Weighted clusters for the spin-1/2 ring-exchange model on the line graph of the simple cubic lattice, J = (1, 1), K = 0.05

Spins 1/2 sit on the infinite line graph of the simple cubic lattice (a site on each of its bonds, with two sites joined if those bonds meet). Its 3D cell has three sites (A1 to A3), and A2(0,1,0) is A2 shifted by (0,1,0) cells. Each cell's 15 bonds form two symmetry classes:
class 1, J₁ = 1: A1–A2, A1–A2(0,1,0), A1–A2(0,0,1), A1–A2(0,1,1), A1–A3, A1–A3(1,0,0), A1–A3(0,1,0), A1–A3(1,1,0), A2–A3, A2–A3(1,0,0), A2–A3(0,0,−1), A2–A3(1,0,−1) (making a connected net)
class 2, J₂ = 1: A1–A1(0,1,0), A2–A2(0,0,1), A3–A3(1,0,0) (making chains)
H = Σ J Sᵢ·Sⱼ + K Σ R counts each bond once, with K = 0.05 and ħ = 1. Each cell has a term R on the rings A1–A2(0,0,1)–A1(0,0,1)–A2(0,1,1), A1–A3(1,0,0)–A1(1,0,0)–A3(1,1,0) and A2–A3(1,0,−1)–A2(1,0,0)–A3(1,0,0). It is the cyclic permutation of the four spins plus its inverse. Bound the ground-state energy per site, e.

Bounds are rounded outwards (lower ones down, upper ones up). Unless stated otherwise, gaps and percentages come from the printed numbers.

Let c₁, c₂ be the means of ⟨S·S⟩ over each class and r that of ⟨R⟩ over the rings. Then e = 4c₁ + c₂ + 0.05 r. One bond has S·S = −3/4, 1/4 at total spin 0, 1, with levels −0.75, 0.25. R lies between −2 and 2. Term by term, e ≥ −5 × 0.75 − 0.1 = −3.8500.

Any state bounds e from above. These repeat a unit along the given cell vectors, perhaps with commuting or disjoint gates on top, so that interval arithmetic can evaluate them on the infinite lattice.
optimized unit | repeated by | e ≤
six unentangled spins | (1,1,0) (1,0,1) (0,1,1) | −0.275 + 10⁻⁶
two 12-site clusters | (2,0,0) (0,2,0) (0,0,2) | −0.4256
one 12-site cluster joined by three 4-site gates | (1,1,−2) (1,0,1) (0,1,1) | −0.4845

For Anderson's cluster bound, spread one cell's total couplings, 12 for c₁, 3 for c₂ and 0.15 for r, over the matching terms in a cluster, to make an operator W. Averaged over its symmetry copies, ⟨W⟩ = 3e in the ground state, so e ≥ λ/3 for its lowest eigenvalue λ. The weights can be tuned, and other terms added with weights that cancel over equivalent places, since neither changes that average. These are five of 38 clusters tried with tuned weights, each the best trade-off of bound and simplicity in its size range, except IV, picked as a weaker contrast:
I, a tetrahedron with four of its 22 neighbours: A1, A2, A3, A1(0,−1,0), A2(0,0,1), A3(1,0,0), A2(−1,0,0), A3(0,0,−1)
II, a triangle with seven of its 18 neighbours: A1, A2, A1(0,−1,0), A2(0,0,1), A3, A3(1,0,0), A1(0,0,−1), A1(0,−1,−1), A2(0,1,0), A2(0,−1,0)
III, a tetrahedron with nine of its 22 neighbours: A1, A2, A1(0,−1,0), A2(0,0,1), A2(0,0,−1), A3, A3(1,0,0), A1(0,0,−1), A1(0,−1,−1), A3(0,0,−1), A3(1,0,−1), A2(0,1,0), A2(0,−1,0)
IV, A1 with eight of its ten neighbours and four further sites: A1, A2, A3, A2(0,1,0), A2(0,0,1), A3(1,0,0), A3(0,1,0), A2(0,1,1), A3(1,1,0), A1(1,0,0), A1(−1,0,0), A1(0,0,1), A1(0,0,−1)
V, a 6-site simplex with ten of its 30 neighbours: A1, A2, A3, A1(0,−1,0), A2(0,0,1), A3(1,0,0), A2(0,0,−1), A2(0,0,2), A1(0,0,−1), A3(0,0,−1), A1(0,−1,−1), A3(1,0,−1), A2(1,0,0), A2(−1,0,0), A2(0,1,0), A2(0,−1,0)

The table has certified lower bounds on e, with the number of free weights in brackets. The gap is from a row's best bound to the best trial state's energy, relative to 0.4970, that state's depth below the infinite-temperature energy 0.0125.
cluster | sites | bonds by class | equal weights | tuned weights | added pair terms | added four-site terms | gap | seconds
I | 8 | 15+3 | −1.0371 | −0.7798 (7) | none free | −0.7663 (21) | 57% | 0.3
II | 10 | 18+4 | −1.0686 | −0.7623 (10) | −0.7619 (15) | −0.7469 (104) | 53% | 1
III | 13 | 28+6 | −0.8792 | −0.6578 (7) | −0.6561 (14) | −0.6442 (152) | 32% | 32
IV | 13 | 24+4 | −1.1820 | −0.7909 (2) | −0.7900 (4) | −0.7896 (14) | 61% | 1
V | 16 | 32+7 | −1.0207 | −0.6478 (11) | −0.6445 (21) | not run | 32% | 43
On III, tuned weights close 56% of the gap from −0.8792, added pair terms 0.43% and added four-site terms 3.0%. The 10 sites of II beat the 13 of IV by 0.0427.

Number the sites of V from 1 to 16. Each row's terms share its weight evenly.
for | terms | equal weight | mean in a ground state of that W | tuned weight
c₁ | 1–2, 2–3, 2–4, 2–6 | 1.5 | −0.056 | 3.65
c₁ | 1–3, 1–6, 3–4, 4–6 | 1.5 | −0.020 | 1.21
c₁ | 1–5, 3–5, 4–5, 5–6 | 1.5 | −0.039 | 1.22
c₁ | 1–15, 3–14, 4–16, 6–13 | 1.5 | −0.491 | −0.07
c₁ | 2–9, 2–10, 2–11, 2–12 | 1.5 | −0.008 | 3.65
c₁ | 7–9, 7–10, 7–11, 7–12 | 1.5 | 0.001 | 1.22
c₁ | 9–10, 9–12, 10–11, 11–12 | 1.5 | −0.019 | 1.2
c₁ | 9–15, 10–14, 11–16, 12–13 | 1.5 | −0.426 | −0.08
c₂ | 1–4, 3–6 | 6/7 | −0.385 | 0.6
c₂ | 2–5 | 3/7 | −0.162 | 0.9
c₂ | 2–7 | 3/7 | −0.666 | 0.9
c₂ | 5–8 | 3/7 | −0.686 | 0
c₂ | 9–11, 10–12 | 6/7 | −0.479 | 0.6
r | 2–12–13–6, 9–2–1–15, 11–16–4–2, 14–10–2–3 | 0.15 | −0.568 | 0.15
Equal weights let c₁ be −0.491 on 1–15 but 0.001 on the equivalent 7–9. Tuning gives these two terms the weights −0.018 and 0.31, and both means become −0.124 in a mixture of the tuned W's lowest states. For total Sᶻ = 1, 2, 3, 4, 5, W's lowest levels are −1.9438, −1.9438, −1.9438, −1.9387, −1.9227, and no other sector goes below the least of them. With these rounded weights, interval Cholesky factorization proves W ≥ −1.9439, so e ≥ −0.6480. The table's −0.6478 comes from a separate certificate, with the weights tuned to seven decimals.

That optimum still tells apart operators that the lattice makes equivalent. Added terms equalize the sets (a), (b) and (c) in turn, each the best of up to four tried, using seven of the ten further free weights.
set | added terms | mean just before its turn | weight
(a) | S·S on 1–9, 3–10, 4–11, 6–12 | 0.098 | 0.06
(a) | S·S on 2–13, 2–14, 2–15, 2–16 | 0.067 | −0.06
(b) | S·S on 1–10, 1–12, 3–9, 3–11, 4–10, 4–12, 6–9, 6–11 | 0.015 | 0.081
(b) | S·S on 1–13, 1–14, 3–15, 3–16, 4–13, 4–14, 6–15, 6–16 | −0.030 | −0.04
(b) | S·S on 9–13, 9–14, 10–15, 10–16, 11–13, 11–14, 12–15, 12–16 | −0.030 | −0.041
(c) | S·S on 1–7, 3–7, 4–7, 6–7 | 0.003 | 0.019
(c) | S·S on 1–8, 3–8, 4–8, 6–8 | 0.014 | 0
(c) | S·S on 1–16, 3–13, 4–15, 6–14 | −0.062 | −0.022
(c) | S·S on 5–9, 5–10, 5–11, 5–12 | 0.003 | 0.025
(c) | S·S on 9–16, 10–13, 11–15, 12–14 | −0.062 | −0.022
The 14 earlier weights are now 3.658, 1.22, 1.195, −0.087, 3.675, 1.199, 1.228, −0.088, 0.605, 0.893, 0.894, 0, 0.608, 0.15. With this rounding, W ≥ −1.9404, so e ≥ −0.6468, a gain of 0.0012. With unrounded weights, the three steps bring 24%, 46% and 30% of the gain. The table's −0.6445 comes from a separate certificate, with all 21 free weights tuned to seven decimals.

The best lower bound is the table's entry for III with added four-site terms, whose certificate isn't printed. So −0.6442 ≤ e ≤ −0.4845, which is 0.2095 to 0.3692 below the unentangled state's −0.275.
uncertified mean | optimum of cluster III | best trial state | difference × coefficient in e
c₁ | −0.1238 | −0.1201 | 0.0148
c₂ | −0.0972 | 0.0008 | 0.0980
r | −1.0315 | −0.1008 | 0.0465
The last column adds up to 0.1593, which differs from cluster III's gap of 0.1597 owing to rounding.

Retuning cluster III, without added terms, at other values of K gives these bounds, beside its uncertified means:
K | e ≥ | c₁ | c₂ | r
−0.55 | −1.4806 | −0.11 | −0.12 | 1.70
−0.35 | −1.1454 | −0.11 | −0.11 | 1.66
−0.15 | −0.8213 | −0.12 | −0.11 | 1.57
0.25 | −0.9120 | −0.16 | 0.04 | −1.32
0.45 | −1.1824 | −0.15 | 0.05 | −1.37
0.85 | −1.7472 | −0.14 | 0.05 | −1.44
Used as a trial state at another K, the original ground state has energy e + (r)(K − 0.05), which can't be below that row's bound. Since e ≤ −0.4845, K = 0.85 gives r ≥ (−1.7472 + 0.4845)/0.8 ≥ −1.579 and K = −0.35 gives r ≤ (−1.1454 + 0.4845)/(−0.4) ≤ 1.653.